Sums of squares for the Kitaev ladder in a field

Each cell n ∈ ℤ has two spins ½, with Pauli matrices (Xₙ, Yₙ, Zₙ) and (X′ₙ, Y′ₙ, Z′ₙ), and

H = Σₙ [−X′ₙXₙ₊₁ − YₙY′ₙ₊₁ + 0.25 ZₙZ′ₙ − Zₙ − Z′ₙ].

Bound the ground-state energy per cell, e, by writing H as a constant plus squares.

Bounds are rounded outwards (lower ones down, upper ones up), but values after ≈ are rounded to the nearest. Gaps come from the printed numbers.

Term by term, e ≥ −4.25. Anticommuting terms do better: (−Y₁Y′₂ − X′₂X₃ − Z′₂)² = 3, which leaves −Z₁ and 0.25Z₁Z′₁, so e ≥ −1 − √3 − 0.25 ≥ −2.983.

A square A†A has a nonnegative mean, and a Pauli string's lies in [−1, 1]. Write ≃ for equality once summed over translates.
A = 6 − 4Z′₂ + Z₂Z′₂ − 4X′₂X₃ − 4Y₁Y′₂ has A†A = 85 − 8Z₂ − 48Z′₂ + 12Z₂Z′₂ − 48X′₂X₃ − 48Y₁Y′₂ ≃ 85 − 8Z₁ − 48Z′₁ + 12Z₁Z′₁ − 48X′₁X₂ − 48Y₁Y′₂.
The summand of H is then ≃ (1/48) A†A − 85/48 − (5/6) Z₁, so e ≥ −85/48 − 5/6 = −125/48 ≈ −2.6042.

A better choice:
B = 6 − 5Z₁ − 3Y₁Y′₂ has B†B = 70 − 60Z₁ − 36Y₁Y′₂.
C = 6 − 5Z₂ − 3X′₁X₂ has C†C = 70 − 60Z₂ − 36X′₁X₂ ≃ 70 − 60Z₁ − 36X′₁X₂.
D = 11 − 8Z′₂ + 2Z₂Z′₂ − 6X′₂X₃ − 6Y₁Y′₂ has D†D = 261 − 32Z₂ − 176Z′₂ + 44Z₂Z′₂ − 132X′₂X₃ − 132Y₁Y′₂ ≃ 261 − 32Z₁ − 176Z′₁ + 44Z₁Z′₁ − 132X′₁X₂ − 132Y₁Y′₂.
The summand of H is then ≃ 0.0067 B†B + 0.0069 C†C + 0.00568 D†D − 2.43448 − 0.00224 Z₁ − 0.00032 Z′₁ + 0.00008 Z₁Z′₁ − 0.00184 X′₁X₂ − 0.00904 Y₁Y′₂, so e ≥ −2.448, after subtracting the sizes of the leftover strings.

Matrix-product states of bond dimension χ give e ≤ −2.046 (χ = 2), −2.267 (χ = 4), −2.2696 (χ = 8), −2.26979 (χ = 16) and −2.2698 (χ = 32). From its unrounded means, the best has ⟨B†B⟩ = 7.8, ⟨C†C⟩ = 7.8 and ⟨D†D⟩ = 11.6. With their weights these contribute 0.052 + 0.054 + 0.066 = 0.172 to its excess of about 0.178 over −2.448, and the leftover strings the rest. The best product state found has −1.8000, which puts the correlation energy at about 0.4698. Gaps to −2.2698 below are fractions of that.

A semidefinite program finds the best squares built from all strings, of limited length, in a window of sites (ordered 1, 1′, 2, …), with leftover terms of H bounded by their size:

most factors | most sites spanned | window | strings | e ≥ | gap | time
1 | 1 | 4 | 13 | −2.872 | 128% | 0.02 s
1 | 1 | 12 | 37 | −2.505 | 50% | 0.03 s
2 | 2 | 4 | 40 | −2.719 | 96% | 0.03 s
2 | 2 | 10 | 112 | −2.282 | 2.6% | 0.1 s
2 | 3 | 6 | 100 | −2.298 | 6.0% | 0.07 s
3 | 3 | 4 | 112 | −2.719 | 96% | 0.06 s
3 | 3 | 6 | 208 | −2.297 | 5.8% | 0.4 s
2 | 3 | 10 | 184 | −2.2791 | 2.0% | 0.4 s
3 | 3 | 8 | 304 | −2.297 | 5.8% | 2 s
3 | 4 | 6 | 397 | −2.297 | 5.8% | 0.9 s
4 | 4 | 6 | 640 | −2.297 | 5.8% | 4 s

So −2.2791 ≤ e ≤ −2.2698. The lower bound comes from the row (2, 3, 10), by a separate certificate that is not printed. The row (2, 3, 10) falls from −2.2791 to −2.335 when the squares may not use Yₙ anywhere, −2.335 without Y′ₙ, −2.295 without X′ₙZₙ₊₁, −2.295 without Z′ₙXₙ₊₁, −2.294 without X′ₙ, −2.294 without Xₙ, −2.2795 without XₙZ′ₙ and −2.2795 without ZₙX′ₙ. Other strings, which it uses no more than these, were not tested.

uncertified mean | best row's optimum | trial state
X′ₙXₙ₊₁ | 0.443 | 0.430
YₙY′ₙ₊₁ | 0.453 | 0.430
ZₙZ′ₙ | 0.564 | 0.596
Zₙ | 0.762 | 0.779
Z′ₙ | 0.762 | 0.779